Building the Kantorovich potential of three atoms on 6 sites of a honeycomb lattice

A finite lattice model has three atoms, at most one per site. Along two unit vectors at 60°, the sites are A (2,0), B (2,1), C (3,1), D (0,2), E (1,2), F (1,3):

    A
     B C
  D E
     F

The soft-core pair energy 100/(1 + r⁶/64) is rounded to w = 98, 70, 50, 16 at squared distances r² = 1, 3, 4, 7. The mean occupations are ρ = A 0.3, B 0.4, C 0.9, D 0.9, E 0.3, F 0.2. A plan is a mixture of configurations (lists of occupied sites) with these means, and V is the least mean repulsion of any plan. No quantum state with these occupations has less.

The pair energies are
   B  C  D  E  F
A 98 70 50 70 16
B    98 70 98 70
C       16 70 50
D          98 70
E             98

Given any potential u on the sites, call a configuration's repulsion minus its sum of u its net energy. If c is the lowest of the 20 net energies, averaging gives V ≥ c + Σ u_i ρ_i. Start from the Hartree potential Σ_{j≠i} w_ij ρ_j, rounded: u = A 171, B 224, C 106, D 101, E 231, F 170. The lowest is AEF, with c = 184 − 171 − 231 − 170 = −388, so V ≥ −388 + 430.5 = 42.5.

If every lowest configuration has at most k atoms in a set S, but ρ(S) > k, raising u on S by δ gains δ(ρ(S) − k), until a fuller configuration ties. Each step scans many sets for an S with a large gain. It lists the configurations that are lowest, then one that ties with them soonest and its present net energy.
1. S = CD has ρ = 1.8 but gets none from AEF. CDE has 2 there, at 184 − 106 − 101 − 231 = −254, so δ = 134/2 = 67. Now u = (171, 224, 173, 168, 231, 170), c = −388, V ≥ 163.1.
2. S = ABCDF has ρ = 2.7 but gets 2 from AEF, CDE. ABF has 3 there, at 184 − 171 − 224 − 170 = −381, so δ = 7. Now u = (178, 231, 180, 175, 231, 177), c = −402, V ≥ 168.
3. S = AD has ρ = 1.2 but gets 1 from ABF, AEF, BCD, CDE. ACD has 2 there, at 136 − 178 − 180 − 175 = −397, so δ = 5. Now u = (183, 231, 180, 180, 231, 177), c = −407, V ≥ 169.
4. S = CF has ρ = 1.1 but gets 1 from ABF, ACD, AEF, BCD, CDE. ACF has 2 there, at 136 − 183 − 180 − 177 = −404, so δ = 3. Now u = (183, 231, 183, 180, 231, 180), c = −410, V ≥ 169.3.
5. S = DF has ρ = 1.1 but gets 1 from ABF, ACD, ACF, AEF, BCD, CDE. ADF has 2 there, at 136 − 183 − 180 − 180 = −407, so δ = 3. Now u = (183, 231, 183, 183, 231, 183), c = −413, V ≥ 169.6.

The lowest configurations can now be mixed into ρ, and such a plan attains the bound:
probability | configuration | repulsion | sum of u
0.4 | BCD | 98 + 70 + 16 = 184 | 597
0.2 | ACD | 70 + 50 + 16 = 136 | 549
0.2 | CDE | 16 + 70 + 98 = 184 | 597
0.1 | AEF | 70 + 16 + 98 = 184 | 597
0.1 | CDF | 16 + 50 + 70 = 136 | 549
Hence V = 0.4·184 + 0.2·136 + 0.2·184 + 0.1·184 + 0.1·136 = 169.6, which is 45.46 below the mean field, Σ_{i<j} w_ij ρ_i ρ_j = 215.06. Relative to that 45.46, the gap was 280% initially, 14% after step 1, 1.3% after step 3 and 0.66% after step 4.

Since c doesn't depend on ρ, the same u is a tangent bound for every other density:
charge moved | tangent bound | exact | an optimal plan
0.1 from A to C | 169.6 + 0.1·0 = 169.6 | 169.6 | 0.4 BCD + 0.3 CDE + 0.1 ACD + 0.1 ACF + 0.1 CDF
0.3 from D to A | 169.6 + 0.3·0 = 169.6 | 174.8 | 0.4 BCD + 0.2 ACD + 0.2 ACE + 0.1 ACF + 0.1 AEF
0.4 from B to F | 169.6 − 0.4·48 = 150.4 | 150.4 | 0.5 CDF + 0.2 ACD + 0.2 CDE + 0.1 AEF
0.4 from C to A | 169.6 + 0.4·0 = 169.6 | 179.8 | 0.3 ADE + 0.3 BCD + 0.2 ACD + 0.1 ABF + 0.1 ADF